Is there a complete gap above band 1 of a body-centred tetragonal lattice with space group I422?

An atom in the infinite continuum has H = −∇² + V with

V = 3 (cos x cos z + cos y cos z) + 2.5 (sin 2x sin y sin z − sin x sin 2y sin z).

The coordinates are the phases bᵢ·r of the conventional cell's reciprocal basis, so ∇² = ∂x² + ∂y² + 0.75∂z², with energies in units of ħ²b₁²/2m. Reciprocal vectors G = (h, j, l) have integer entries with h + j + l even, and |G|² = h² + j² + 0.75l². Bound Δ = min E₂(k) − max E₁(k), over the whole Brillouin zone of the primitive cell.

Bounds are rounded outwards (lower ones down, upper ones up), and squared distances are rounded up. Percentages and bounds on Δ come from the printed numbers, unless marked “before rounding” or “by slope”.

Term by term V ≥ −(3×2 + 2.5×2) = −11, and subdividing the cell proves V ≥ v = −6.01. Treated as separate oscillators (uncertified), the wells give Δ ≈ 2.5.

well at (in units of π) | per primitive cell | V | curvatures κ | quanta √(2κ) | lowest level
(0, 0, 1) | 1 | −6.00 | 3.00, 3.00, 4.50 | 2.45, 2.45, 3.00 | −2.05
(0.70, 0.30, 1/2) | 4 | −3.85 | 1.45, 9.14, 11.5 | 1.70, 4.28, 4.80 | 1.54

Symmetry and time reversal leave 1/16 of the zone, a polyhedron with corners Γ = (0, 0, 0), (1/2, 1/2, 0), (1/2, 1/2, 1/2), (0, 0, 1), (7/8, 0, 0), (1/8, 0, 1), (7/8, 1/8, 0) and (1/8, 1/8, 1), where |k|² ≤ 25/32. Plane waves up to a cutoff give upper bounds. On the rest H(k) ≥ d(G) = (|G| − |k|max)² − 6.01. If every d exceeds −0.4, subtracting Σ V|G⟩⟨G|V/(d + 0.4) over them (Schur) gives a lower matrix, whose levels below −0.4 are lower bounds at every k. Where a coarse search puts the edges, the two matrices give:

G² up to | waves | least d | E₁ at (0, 0, 1) | E₂ at (1/2, 1/2, 0)
5 | 27 | (√5.75 − 0.884)² − 6.01 ≈ −3.7 | ≤ −2.05, no lower bound | ≤ −0.02, no lower bound
8 | 63 | (√9.75 − 0.884)² − 6.01 ≈ −1.0 | ≤ −2.35, no lower bound | ≤ −0.63, no lower bound
14 | 145 | (√15.75 − 0.884)² − 6.01 ≈ 3.5 | [−2.423, −2.406] | [−0.742, −0.723]
23.75 | 305 | (√25.75 − 0.884)² − 6.01 ≈ 11.5 | [−2.41238, −2.41225] | [−0.73028, −0.72974]

With 305 waves, the symmetry points and corners show that Δ ≤ −0.72 + 2.42 = 1.7:

k | levels for V = 0 | E₁ | E₂
Γ | 0, 7/4 (×8) | [−2.45, −2.44] | [−0.46, −0.45]
(1/2, 0, 1/2) | 7/16 (×2) | [−2.43, −2.42] | [−0.65, −0.64]
(1/2, 1/2, 0) | 1/2 (×2) | [−2.43, −2.42] | [−0.74, −0.72]
(1/2, 1/2, 1/2) | 11/16 (×4) | [−2.43, −2.42] | [−0.63, −0.62]
(0, 0, 1) | 3/4 (×2) | [−2.42, −2.41] | [−0.61, −0.60]
(7/8, 0, 0) | 0.77 (×3) | [−2.42, −2.41] | [−0.62, −0.61]
(7/8, 1/8, 0) | 25/32 (×4) | [−2.42, −2.41] | [−0.63, −0.62]

In between, use that H(k) − |k|² is affine in k. Cut the domain into five cells and freeze the lowest state of each centre. Its energy is at least E₁ and convex in k, so the corners prove E₁ ≤ −2.01:

corners | top Ritz value there
Γ, (0, 0, 1), (1/8, 0, 1), (1/8, 1/8, 1) | −2.01, −2.35, −2.35, −2.34
Γ, (1/2, 1/2, 0), (1/2, 1/2, 1/2), (7/8, 1/8, 0) | −2.13, −2.35, −2.26, −2.21
Γ, (1/2, 1/2, 1/2), (1/8, 0, 1), (1/8, 1/8, 1) | −2.09, −2.19, −2.27, −2.29
Γ, (1/2, 1/2, 1/2), (7/8, 0, 0), (1/8, 0, 1) | −2.18, −2.25, −2.05, −2.05
Γ, (1/2, 1/2, 1/2), (7/8, 0, 0), (7/8, 1/8, 0) | −2.08, −2.19, −2.27, −2.29

For E₂, cut the domain afresh, and in each cell add to the lower matrix a large multiple of the projector on the centre's lowest state. That has rank one, so the least eigenvalue μ is still at most E₂. For any point c, μ − |k − c|² is concave in k, so its least value at the corners bounds the whole cell. With rounded entries this gives E₂ ≥ −1.14:

corners | μ there | c | squared distance to c | least difference
Γ, (0, 0, 1), (1/8, 0, 1), (1/8, 1/8, 1) | −0.48, −0.61, −0.62, −0.63 | (0.07, 0.07, 0.6) | 0.28, 0.13, 0.13, 0.13 | −0.76
Γ, (1/2, 1/2, 0), (1/2, 1/2, 1/2), (7/8, 1/8, 0) | −0.72, −0.77, −0.69, −0.77 | (0.46, 0.14, 0.09) | 0.24, 0.14, 0.26, 0.18 | −0.96
Γ, (1/2, 1/2, 1/2), (1/8, 0, 1), (1/8, 1/8, 1) | −0.56, −0.81, −0.64, −0.63 | (0.29, 0.26, 0.52) | 0.36, 0.11, 0.27, 0.22 | −0.92
Γ, (1/2, 1/2, 1/2), (7/8, 0, 0), (1/8, 0, 1) | −0.62, −0.77, −0.86, −0.74 | (0.53, 0, 0.45) | 0.44, 0.26, 0.28, 0.40 | −1.14
Γ, (1/2, 1/2, 1/2), (7/8, 0, 0), (7/8, 1/8, 0) | −0.75, −0.75, −0.73, −0.71 | (0.43, 0.15, 0.15) | 0.23, 0.22, 0.24, 0.22 | −0.98

Conversely, E₁ ≥ −2.41238 at (0, 0, 1) and E₂ ≤ −0.72974 at (1/2, 1/2, 0), so Δ ≤ 1.68264. The slack is the distance to that, as a share of its size. Now bisect the worst cell repeatedly, each half keeping its parent's bound if that is better. Here the corner values and distances aren't rounded. For comparison, the last column uses only that √(E + 6.01) has slope at most 1 in k, with at least as many cells.

cells | max E₁ ≤ | min E₂ ≥ | Δ ≥ | slack | time | Δ ≥, by slope
5 + 5 | −2.01 | −1.13 | 0.88 | 48% | 1.2 s | −3.71
8 + 8 | −2.09 | −0.97 | 1.12 | 33% | 2.4 s | −3.21
40 + 40 | −2.30 | −0.78 | 1.52 | 9.7% | 14 s | −1.12
200 + 200 | −2.383 | −0.731 | 1.652 | 1.8% | 66 s | 0.11
800 + 200 | −2.4069 | −0.7303 | 1.6766 | 0.36% | 99 s | 0.79

So 1.6766 ≤ Δ ≤ 1.68264, and the gap is complete. Before rounding, the cutoff's uncertainty in the two levels behind the upper bound makes up 11% of this interval. The cells that could still hold the edges are too spread out to locate them. The oscillator estimate is about 1.5 times the gap.

The same proof at other depths gives:

V scaled by | max E₁ | min E₂ | Δ
0.25 | [0.24, 0.25] | [0.42, 0.43] | [0.17, 0.19]
0.5 | [−0.54, −0.52] | [0.18, 0.20] | [0.70, 0.74]
0.75 | [−1.44, −1.41] | [−0.20, −0.19] | [1.21, 1.25]
1 | [−2.41238, −2.4069] | [−0.7303, −0.72974] | [1.6766, 1.68264]